A strict-correlation bound on the ground state of five electrons hopping on 9 sites of a face-centred cubic lattice

A finite lattice model has five spin-polarized electrons, at most one per site. With coordinates in units of 1/√2, the sites are A (2,0,0), B (3,1,0), C (1,0,1), D (0,1,1), E (2,1,1), F (2,0,2), G (1,1,2), H (3,1,2), J (2,1,3). The Coulomb pair energy 60/r is rounded to w = 60, 42, 35, 30, 27 at squared distances r² = 1, 2, 3, 4, 5. A neutralizing background, −(5/9)Σ_j w_ij, gives the rounded site energies v = A −197, B −176, C −225, D −176, E −247, F −229, G −226, H −201, J −189. With n_i counting the particles on site i, the Hamiltonian is Ĥ = T + Σ v_i n_i + W, where W is the total repulsion and T hops with amplitude −t = −5 along the bonds AB, AC, AE, BE, CD, CE, CF, CG, DG, EF, EG, EH, FG, FH, FJ, GJ, HJ. E₀ is its lowest eigenvalue.

Bounds are rounded outwards (lower ones down, upper ones up). Gaps come from the printed numbers.

The pair energies are
   B  C  D  E  F  G  H  J
A 60 60 35 60 42 35 35 27
B    35 27 60 35 30 42 27
C       60 60 60 60 35 35
D          42 35 60 27 30
E             60 60 60 42
F                60 60 60
G                   42 60
H                      60

Upper bounds. Without hopping, the best configuration (list of occupied sites) is ADEFJ, with repulsion 35 + 60 + 42 + 27 + 42 + 35 + 30 + 60 + 42 + 60 = 433 and site energy −1038, so E₀ ≤ −605. A trial vector from diagonalizing 126 states gives E₀ ≤ −618.03, with ⟨n⟩ = A 0.72, B 0.28, C 0.21, D 0.87, E 0.92, F 0.84, G 0.13, H 0.14, J 0.89. Gaps are relative to the 13.03 that hopping gains.

Lower bounds. For any potential u, Ĥ = (T + Σ (v_i + u_i) n_i) + (W − Σ u_i n_i). The first part describes free fermions, and is at least the sum of its lowest filled levels, which are rounded down here. The second is classical, and is at least its minimum over the 126 configurations.
1. Take u = 0. The filled levels sum to −253.77 − 233.13 − 224.03 − 221.33 − 201.01 = −1133.27. The classical minimum is 370, at ABDHJ. So E₀ ≥ −763.27 (gap 1115%).
2. Take u = −v, which leaves bare hopping. The filled levels sum to −21.18 − 8.44 − 6.07 + 1.44 + 2.90 = −31.35. The classical minimum is 433 − 1038 = −605, at ADEFJ. So E₀ ≥ −636.35 (gap 141%).
3. Take the mean field of the trial occupations, Σ_{j≠i} w_ij ⟨n_j⟩, rounded and shifted: u = (32, 40, 103, 0, 61, 56, 111, 80, 14). The filled levels sum to −191.65 − 179.21 − 176.77 − 168.48 − 164.49 = −880.60. The classical minimum is 434 − 366 = 68, at ABCGH. So E₀ ≥ −812.60 (gap 1493%).
4. Maximize over u, which is Kohn–Sham theory with the strictly correlated functional, and round: u = (22, 2, 52, 0, 71, 47, 50, 29, 14). The filled levels sum to −197.71 − 183.89 − 181.14 − 174.54 − 171.68 = −908.96. The classical minimum is 434 − 155 = 279, at ABCGH (tied with ADEFJ, BCDEJ, BCFGH and BCGHJ). So E₀ ≥ −629.96 (gap 92%).

Before u is rounded, mixtures of the free ground states and of the classical minima share one density, A 0.64, B 0.40, C 0.40, D 0.60, E 0.60, F 0.78, G 0.40, H 0.40, J 0.77 (uncertified; rounding makes them total 4.99). The determinant of the filled levels is itself a trial state, with energy at most −607.9. The gap of 11.93 has two sources: the trial vector lies 5.77 above step 4's sum of levels and 6.16 above its classical minimum. Eight of the vector's likeliest configurations are
configuration | repulsion W | Σu | W − Σu above its minimum | probability
ADEFJ | 433 | 154 | 0 | 0.489
BDEFJ | 418 | 134 | 5 | 0.119
BCDEJ | 418 | 139 | 0 | 0.045
ADEFH | 456 | 169 | 8 | 0.042
ACDEJ | 451 | 159 | 13 | 0.030
AEFGJ | 506 | 204 | 23 | 0.027
ACEFJ | 506 | 206 | 21 | 0.024
BCEFJ | 474 | 186 | 9 | 0.017

Changing the hopping, with u optimized anew and each gap relative to that hopping's gain:
t | E₀ ≥, with u = 0 | E₀ ≥, best u | E₀ ≤ | gap
1 | −758.3 | −608.21 | −605.72 | 346%
3 | −760.1 | −618.47 | −610.48 | 146%
5 | −763.3 | −629.96 | −618.03 | 92%
10 | −776.3 | −659.92 | −644.15 | 40%
30 | −869.2 | −783.25 | −766.09 | 11%
100 | −1280.4 | −1220.97 | −1203.47 | 2.9%